A particle in a floor plan of 15 rectangles

A B · · · ·
· C D E F G
· H I J K ·
L M N O · ·

The columns are 4, 1, 4, 2, 4 and 1 wide, and the rows, from the top, 2, 2, 2 and 2 high. Bound the lowest eigenvalue λ of the continuum −∇² in the lettered region, with ψ = 0 on its walls. How much does λ rise when one rectangle is removed?

Bounds, including those on each rise, are rounded outwards (lower ones down, upper ones up). Gaps and rises come from the printed bounds.

Enlarging the region lowers λ, so the enclosing 16×8 box gives λ ≥ π²(1/256 + 1/64) ≥ 0.1927. Rounding it into a disc of the same area 78 also lowers it (Faber–Krahn), so λ ≥ 2.4048²π/78 ≥ 0.2329. Along a wall-to-wall chord of length ℓ, the kinetic energy is at least π²/ℓ² per unit probability. Summed over the axis-parallel chords through a point, 1/ℓ² is 1/144 + 1/64 = 13/576 in C; 1/121 + 1/64 = 185/7744 in H and M; 1/144 + 1/36 = 5/144 in D and E; 1/121 + 1/36 = 157/4356 in I, J, N and O; 1/64 + 1/25 = 89/1600 in B; 1/144 + 1/16 = 5/72 in F; and no less in A, G, K and L. So λ ≥ 13π²/576 ≥ 0.2227.

The inscribed 7×6 rectangle CDEHIJMNO gives λ ≤ 85π²/1764 ≤ 0.4756. A better trial state mixes the normalized ground states of two rectangles, each extended by zero: u₁ on CDEHIJMNO (7×6, level 0.4756) and u₂ on CDEFHIJK (11×4, level 0.6985). Where they overlap, (∫uᵢuⱼ, ∫∇uᵢ·∇uⱼ) is (0.629, 0.224) for u₁u₂. These are rounded to the safe side, and ψ = 10u₁ + 3u₂ has ∫ψ² ≥ 146.74 and ∫|∇ψ|² ≤ 67.2865, so λ ≤ 0.4586.

Hersch's method gives each shared edge its own number p, and adds p∫ψ² over that edge to the energy on one side and −p∫ψ² on the other, which changes nothing in total. Each rectangle then separates into intervals with these Robin coefficients at their ends (∞ at walls), and λ is at least the lowest rectangle's level. The table gives each interval's two coefficients and its ground state, with rounded constants and coordinates measured within the rectangle, and adds up the exact levels, each rounded down.

rectangle | x ends: ground state | y ends: ground state | level ≥
A | (∞, −1.43): sinh(1.43x) | (∞, ∞): sin(πy/2) | −2.045 + 2.467 = 0.422
B | (1.43, ∞): sin(2.16(1−x)) | (−2.05, ∞): sinh(2.05(2−y)) | 4.649 − 4.198 = 0.451
C | (∞, −0.89): sin(0.568x) | (−0.3, 2.05): sin(0.343(2−y) + 0.17) | 0.322 + 0.117 = 0.439
D | (0.89, 0.11): sin(0.368x + 0.39) | (−0.29, ∞): sin(0.538(2−y)) | 0.135 + 0.289 = 0.424
E | (−0.11, 0.33): cos(0.253x + 0.41) | (−0.24, ∞): sin(0.593(2−y)) | 0.064 + 0.351 = 0.415
F | (−0.33, 1.6): sinh(0.287(4−x) + 0.18) | (−0.11, ∞): sin(0.708(2−y)) | −0.083 + 0.501 = 0.418
G | (−1.6, ∞): sinh(1.43(1−x)) | (∞, ∞): sin(πy/2) | −2.031 + 2.467 = 0.436
H | (∞, −0.89): sin(0.568x) | (−0.02, 0.3): cos(0.335y + 0.060) | 0.322 + 0.112 = 0.434
I | (0.89, 0.15): sin(0.384x + 0.41) | (0.3, 0.29): cos(0.518y − 0.53) | 0.147 + 0.268 = 0.415
J | (−0.15, 0.56): sin(0.307(2−x) + 0.50) | (0.51, 0.24): cos(0.567y − 0.73) | 0.094 + 0.321 = 0.415
K | (−0.56, ∞): sinh(0.546(4−x)) | (∞, 0.11): sin(0.850y) | −0.299 + 0.722 = 0.423
L | (∞, −1.43): sinh(1.43x) | (∞, ∞): sin(πy/2) | −2.045 + 2.467 = 0.422
M | (1.43, −0.7): sinh(0.468x + 0.34) | (∞, 0.02): sin(0.798y) | −0.219 + 0.636 = 0.417
N | (0.7, 0.17): sin(0.376x + 0.49) | (∞, −0.3): sin(0.526y) | 0.141 + 0.277 = 0.418
O | (−0.17, ∞): sin(0.659(2−x)) | (∞, −0.51): sinh(0.123y) | 0.434 − 0.016 = 0.418

Hence λ ≥ 0.415, set by E, I and J. Subdividing tightens this. Each row below uses the optimal p on its grid for the lower bound, and Rayleigh–Ritz with piecewise biquadratic functions for the upper one. Graded parts grow as 1:3:5:… from both ends.

parts per side | numbers p | functions | lower | upper | gap/upper | time
1 | 19 | 39 | 0.417 | 0.432 | 3.5% | 10 ms
2 equal | 98 | 197 | 0.4228 | 0.4297 | 1.6% | 30 ms
4 equal | 436 | 873 | 0.4258 | 0.4290 | 0.75% | 60 ms
8 equal | 1832 | 3665 | 0.4273 | 0.4288 | 0.35% | 0.2 s
8 graded | 1832 | 3665 | 0.42792 | 0.42863 | 0.17% | 0.2 s
16 graded | 7504 | 15009 | 0.42840 | 0.42860 | 0.047% | 1.1 s

The certificate's 0.415 closes 93% of the gap between Faber–Krahn's 0.2329 and the upper bound 0.42860.

Removing a rectangle can only raise λ. The same method encloses the new level, here for seven of the rectangles, favouring the well-occupied ones, beside the (uncertified) probability that each held before. Rises are measured from [0.42840, 0.42860].

removed | probability | lower | upper | rise
D | 14% | 0.7190 | 0.7211 | 67% to 69%
F, which cuts off G | 1.8% | 0.4589 | 0.4593 | 7.0% to 7.3%
I | 43% | 0.8387 | 0.8400 | 95% to 97%
J | 14% | 0.6393 | 0.6401 | 49% to 50%
M, which cuts off L | 0.4% | 0.4488 | 0.4495 | 4.7% to 5.0%
N | 13% | 0.6552 | 0.6561 | 52% to 54%
O | 3.0% | 0.5318 | 0.5328 | 24% to 25%